Two-dimensional H₂⁺ at a bond length of 1 in an elliptical cavity: a lower bound from the local energy, built term by term

An electron moves in the xz plane around two fixed nuclei on the z axis: A, of charge 1, at z = −0.5, and B, of charge 1, at z = 0.5. Its distances are a from A and b from B. A hard wall confines it to a + b ≤ 5. E is the ground-state energy. In atomic units, without the constant Coulomb energy between A and B,
  H = −∇²/2 + V, with V = −1/a − 1/b.
A large variational calculation gives E ≈ −3.54227 (computed). The task is to prove a lower bound without a basis set.

The configurations are |a − b| ≤ 1 ≤ a + b ≤ 5. Let c = (a² + b² − 1)/(2ab), the cosine of the angle between the directions to A and B. The lowest state is unique and has no nodes, so it is a function of a and b that is symmetric in a and b. With Δ = ∇²,
  |∇a|² = 1, |∇b|² = 1, ∇a·∇b = c, Δa = 1/a, Δb = 1/b.

The local energy of φ = exp(−S) is
  W = Hφ/φ = V + ΔS/2 − |∇S|²/2.
For any state ψ of this form, integration by parts gives ⟨ψ|H − W|ψ⟩ = ∫|∇ψ − ψ∇φ/φ|²/2 ≥ 0, so E ≥ inf W (Barta's inequality). Here S must be finite inside the region. It may have cusps, but no kink across a line, which would add a delta function to W. W is concave in the coefficients of S, so optimizing them is a convex problem with one constraint for each configuration, and only a few constraints are active. Adding a multiple of f to S changes W at the rate Δf/2 − ∇S·∇f. It can raise the best bound by at most its coefficient times the sum of these rates, weighted by the active constraints' Lagrange multipliers. Limits are for ε → 0⁺. Where W diverges, the constraint is that its leading coefficient is not negative, and the rates are those of that coefficient. The rates use the printed coefficients. Multipliers and optimized values are only computed. The multipliers add up to 1, apart from those where W diverges, and negligible ones are left out. “Proved” means that W ≥ the bound, with its denominators cleared, was verified rigorously for all configurations by Bernstein subdivision. Proved bounds are rounded down, and the gaps and their percentages come from the bounds and E as printed.

Start with S = α(a + b) + β ln(5 − a − b), for which
  W = (α − 2)/(2a) + (α − 2)/(2b) − β/(2a(5 − a − b)) − β/(2b(5 − a − b)) − β/(5 − a − b)² − βc/(5 − a − b)² − (α − β/(5 − a − b))² − c(α − β/(5 − a − b))².
With β = 0 and α = 2, E ≥ −8 is proved, which leaves a gap of 4.5 to the computed E.
At the optimum, the active constraints are:
  (1) a = 2, b = 1 (on the axis, on the side of B): W = −2α² + 2αβ − β²/2 + 3α/4 − 7β/8 − 3/2, multiplier 1
  (2) a = 1 + ε, b = ε (at B): εW → α/2 − β/8 − 1, multiplier 15
  (3) a = 3 − ε, b = 2 − ε (at the wall, on the axis, on the side of B): ε²W → −β²/2 − β/2, multiplier 2.6

Each new term comes from a scan of simple ones, with constants sized from the variational wave function. Every candidate in turn is added, with all the coefficients roughly optimized, and one is picked by how much of the gap it closes, with a penalty for a long Δf. The other candidates shown are sampled afterwards, favouring those that gain, but leaving out any that beat it or nearly tie. Pairs of the candidates shown are tried too, though some may be skipped. A pair is kept only if it looks clearly better than those tried that include the term picked and have no tiny coefficient. The search also tries dropping a term that it added earlier, or changing any constant in it. These tries are reported only when they are adopted.

Round 1. About 35 candidates are tried for a term γf, including these:
  f = a/(2 + a) + b/(2 + b), Δf = 1/(a(2 + a)) − 3/(2 + a)² + 2a/(2 + a)³ + 1/(b(2 + b)) − 3/(2 + b)² + 2b/(2 + b)³.
  f = ln(1 + ab), Δf = −(1 − 2a² − 2b²)/(ab(1 + ab)²).
  f = (a + b)³, Δf = 3a²/b + 21a + 3b²/a + 21b + 12ac + 12bc.
  f = (a − b)², Δf = 8 − 2a/b − 2b/a − 4c.
  f = 1/(a + b), Δf = −1/(a(a + b)²) − 1/(b(a + b)²) + 4(1 + c)/(a + b)³.
  f = a²/(2 + a) + b²/(2 + b), Δf = 4/(2 + a) − 5a/(2 + a)² + 2a²/(2 + a)³ + 4/(2 + b) − 5b/(2 + b)² + 2b²/(2 + b)³.
  f = ln(0.5 + ab), Δf = −2(1 − 2a² − 2b²)/(ab(1 + 2ab)²).
With all the coefficients optimized again:
  f | rates at (1), (2), (3) | weighted sum | best γ | bound
  a/(2 + a) + b/(2 + b) | −1.4, 0.25, 0 | 2.4 | 7.8 | −5.1
  ln(1 + ab) | −3.8, 0.5, 0 | 3.7 | 1.6 | −4.5
  (a + b)³ | −160, 1.5, 0 | −140 | no gain (meaning under about 1% of what is left to gain)
  (a − b)² | −0.5, −1, 0 | −16 | −0.42 | −3.8
  1/(a + b) | 0.95, −0.5, 0 | −6.6 | no gain
  a²/(2 + a) + b²/(2 + b) | −4.5, 0, 0 | −4.5 | −3.9 | −5.1
  ln(0.5 + ab) | −4.6, 1, 0 | 10 | 0.90 | −4.6
Keep (a − b)², so that S = α(a + b) + β ln(5 − a − b) + γ(a − b)².
With γ = −0.41, β = −0.2 and α = 1.2, E ≥ −3.78 is proved, which leaves a gap of 0.24.
At the optimum, the active constraints are:
  (1) a = 1.01, b = 0.19 (on the side of B): multiplier 0.96
  (2) a = 2.6, b = 1.6 (on the axis, on the side of B): multiplier 0.04
Constraint (2) lies on a = 1 + b, where
  W = (α − 2γ − 2)/(2b) + (α + 2γ − 2)/(2(1 + b)) − β/(4(1 + b)(2 − b)) − β/(4b(2 − b)) − β/(2(2 − b)²) − (2α − β/(2 − b))²/2.

Round 2. About 35 candidates are tried for a term δf, including these:
  f = b/(0.2 + a) + a/(0.2 + b), Δf = 1/(b(0.2 + a)) − b/(a(0.2 + a)²) − 2c/(0.2 + a)² + 2b/(0.2 + a)³ + 1/(a(0.2 + b)) − a/(b(0.2 + b)²) − 2c/(0.2 + b)² + 2a/(0.2 + b)³.
  f = (a + b)², Δf = 8 + 2a/b + 2b/a + 4c.
  f = a² + b², Δf = 8.
  f = ln(0.2 + a) + ln(0.2 + b), Δf = 1/(a(0.2 + a)) − 1/(0.2 + a)² + 1/(b(0.2 + b)) − 1/(0.2 + b)².
  f = 1/(a² + b²), Δf = −8(1 − a² − b²)/(a² + b²)³.
  f = ln(2 + (a − b)²), Δf = 2(2 − 5a² + 10ab − 5b²)/(ab(2 + a² − 2ab + b²)²).
  f = (a − b)⁴, Δf = 4(a − b)³/a − 4(a − b)³/b + 24(1 − c)(a − b)².
With all the coefficients optimized again:
  f | rates at (1), (2) | weighted sum | best δ | bound
  b/(0.2 + a) + a/(0.2 + b) | 12, 0.28 | 12 | 0.0045 | −3.727
  (a + b)² | 2.9, −40 | 1.2 | 0.011 | −3.757
  a² + b² | 1.5, −20 | 0.64 | 0.022 | −3.757
  ln(0.2 + a) + ln(0.2 + b) | −2.3, −2.6 | −2.3 | −0.028 | −3.721
  1/(a² + b²) | 2.4, 0.32 | 2.3 | 0.045 | −3.693
  ln(2 + (a − b)²) | −0.29, −0.080 | −0.28 | −0.60 | −3.590
  (a − b)⁴ | 4.7, −0.48 | 4.5 | 0.044 | −3.602
Keep ln(2 + (a − b)²), so that S = α(a + b) + β ln(5 − a − b) + γ(a − b)² + δ ln(2 + (a − b)²).
With δ = −0.6, γ = −0.2, β = −0.2 and α = 1.167, E ≥ −3.591 is proved, which leaves a gap of 0.049.
At the optimum, the active constraints are:
  (1) a = 1.05, b = 0.16 (on the side of B): multiplier 0.59
  (2) a = 0.6, b = 0.6 (in the midplane): multiplier 0.37
  (3) a = 2.1, b = 2.1 (in the midplane): multiplier 0.04
Constraint (2) lies on a = b, where
  W = (2γ + δ)(1 − 2b²)/(2b²) + (α − 2)/b + 2γ + δ − β/(b(5 − 2b)) + β(1 − 2b²)/(2b²(5 − 2b)²) − β/(5 − 2b)² − (4b² − 1)(α − β/(5 − 2b))²/(8b⁴) − (0.5α(2b² − 1)/b² + α − 0.5β(2b² − 1)/(b²(5 − 2b)) − β/(5 − 2b))²/2.

Round 3. About 30 candidates are tried for a term ηf, including these:
  f = ln(1 + ab).
  f = a² + b².
  f = a²/(2 + a²) + b²/(2 + b²), Δf = 4/(2 + a²) − 12a²/(2 + a²)² + 8a⁴/(2 + a²)³ + 4/(2 + b²) − 12b²/(2 + b²)² + 8b⁴/(2 + b²)³.
  f = a²/(1 + a) + b²/(1 + b), Δf = 4/(1 + a) − 5a/(1 + a)² + 2a²/(1 + a)³ + 4/(1 + b) − 5b/(1 + b)² + 2b²/(1 + b)³.
  f = 1/(a + b).
  f = ln(0.5 + (a − b)²), Δf = 4(1 + 2a − 2b)(1 − 2a + 2b)/(ab(1 + 2a² − 4ab + 2b²)²).
  f = a²/(2 + a) + b²/(2 + b).
With all the coefficients optimized again:
  f | rates at (1), (2), (3) | weighted sum | best η | bound
  ln(1 + ab) | 0.65, −0.33, −2.0 | 0.18 | 0.13 | −3.575
  a² + b² | 0.74, 2.2, −18 | 0.53 | 0.024 | −3.578
  a²/(2 + a²) + b²/(2 + b²) | 0.20, 0.36, −1.2 | 0.20 | 0.067 | −3.582
  a²/(1 + a) + b²/(1 + b) | 0.44, 0.60, −4.3 | 0.31 | 0.077 | −3.572
  1/(a + b) | 1.4, 0.59, 0.33 | 1.1 | 0.033 | −3.561
  ln(0.5 + (a − b)²) | −2.6, 5.6, 0.45 | 0.56 | 0.014 | −3.584
  a²/(2 + a) + b²/(2 + b) | 0.25, 0.53, −3.6 | 0.20 | 0.14 | −3.568
Keep 1/(a + b), so that S = α(a + b) + β ln(5 − a − b) + γ(a − b)² + δ ln(2 + (a − b)²) + η/(a + b).
With η = 0.033, δ = −0.59, γ = −0.2005, β = −0.12 and α = 1.2136, E ≥ −3.5608 is proved, which leaves a gap of 0.019.
At the optimum, the active constraints are:
  (1) a = 1.16, b = 0.27 (on the side of B): multiplier 0.4095
  (2) a = 0.72, b = 0.72 (in the midplane): multiplier 0.36
  (3) a = 0.945, b = 0.055 (between A and B, on the side of B): multiplier 0.11
  (4) a = 0.5, b = 0.5 (between A and B, in the midplane): W = 2α − β/2 + 4γ + 2δ − 2η − 4, multiplier 0.09
  (5) a = 2.1, b = 2.1 (in the midplane): multiplier 0.03
  (6) a = 2.6, b = 1.6 (on the axis, on the side of B): multiplier 0.0005
Constraint (3) lies on a = 0.5 + 0.5ℓ, b = 0.5 − 0.5ℓ for some ℓ, where
  W = 4γ + (4α − β − 4η − 8)/(4(1 + ℓ)) + 2γℓ/(1 + ℓ) + 2δℓ/((1 + ℓ)(2 + ℓ²)) + (4α − β − 4η − 8)/(4(1 − ℓ)) − 2γℓ/(1 − ℓ) − 2δℓ/((1 − ℓ)(2 + ℓ²)) + 4δ/(2 + ℓ²) − 8δℓ²/(2 + ℓ²)² − (4γℓ + 4δℓ/(2 + ℓ²))²/2.

Round 4. About 25 candidates are tried for a term ζf, including these:
  f = ln(0.2 + (a − b)²), Δf = 10(1 − 7a² + 14ab − 7b²)/(ab(1 + 5a² − 10ab + 5b²)²).
  f = (a − b)²/(0.5 + (a − b)²), Δf = 4(1 + 2a − 2b − 2a² + 4ab − 2b²)(1 − 2a + 2b − 2a² + 4ab − 2b²)/(ab(1 + 2a² − 4ab + 2b²)³).
  f = (a − b)⁶, Δf = 6(a − b)⁵/a − 6(a − b)⁵/b + 60(1 − c)(a − b)⁴.
  f = ln(a² + b²), Δf = 4/(a² + b²)².
  f = (a + b)³.
  f = ln(1 + a) + ln(1 + b), Δf = 1/(a(1 + a)) − 1/(1 + a)² + 1/(b(1 + b)) − 1/(1 + b)².
  f = ln(0.5 + (a − b)²).
With all the coefficients optimized again:
  f | rates at (1), (2), (3), (4), (5), (6) | weighted sum | best ζ | bound
  ln(0.2 + (a − b)²) | −2.1, 9.6, −13, 20, 1.1, −0.20 | 3.0 | 0.0026 | −3.5563
  (a − b)²/(0.5 + (a − b)²) | −0.79, 3.9, −4.7, 8, 0.45, −0.053 | 1.3 | 0.0061 | −3.5553
  (a − b)⁶ | 3.1, 0, 19, 0, 0, −0.72 | 3.4 | 0.0024 | −3.5536
  ln(a² + b²) | −2.8, −1.7, 5.4, 8, −2.4, −2.4 | −0.52 | no gain
  (a + b)³ | 3.1, 1.7, 29, 6, −200, −210 | −0.49 | no gain
  ln(1 + a) + ln(1 + b) | −1.41, −1.01, 7.67, 0.889, −1.61, −1.74 | −0.066 | no gain
  ln(0.5 + (a − b)²) | −1.4, 3.9, −8.5, 8, 0.45, −0.16 | 0.63 | 0.014 | −3.5545
Keep (a − b)⁶, so that S = α(a + b) + β ln(5 − a − b) + γ(a − b)² + δ ln(2 + (a − b)²) + η/(a + b) + ζ(a − b)⁶.
With ζ = 0.0023, η = 0.033, δ = −0.542, γ = −0.2218, β = −0.12 and α = 1.212, E ≥ −3.554 is proved, which leaves a gap of 0.012.

In all, S = 1.212(a + b) − 0.12 ln(5 − a − b) − 0.2218(a − b)² − 0.542 ln(2 + (a − b)²) + 0.033/(a + b) + 0.0023(a − b)⁶
gives E ≥ −3.554. The gap is 0.26% of the first one. Optimized, all the terms give −3.5536, and leaving out one that was added earlier would give:
  without (a − b)²: −3.627
  without ln(2 + (a − b)²): −3.622
  without 1/(a + b): −3.583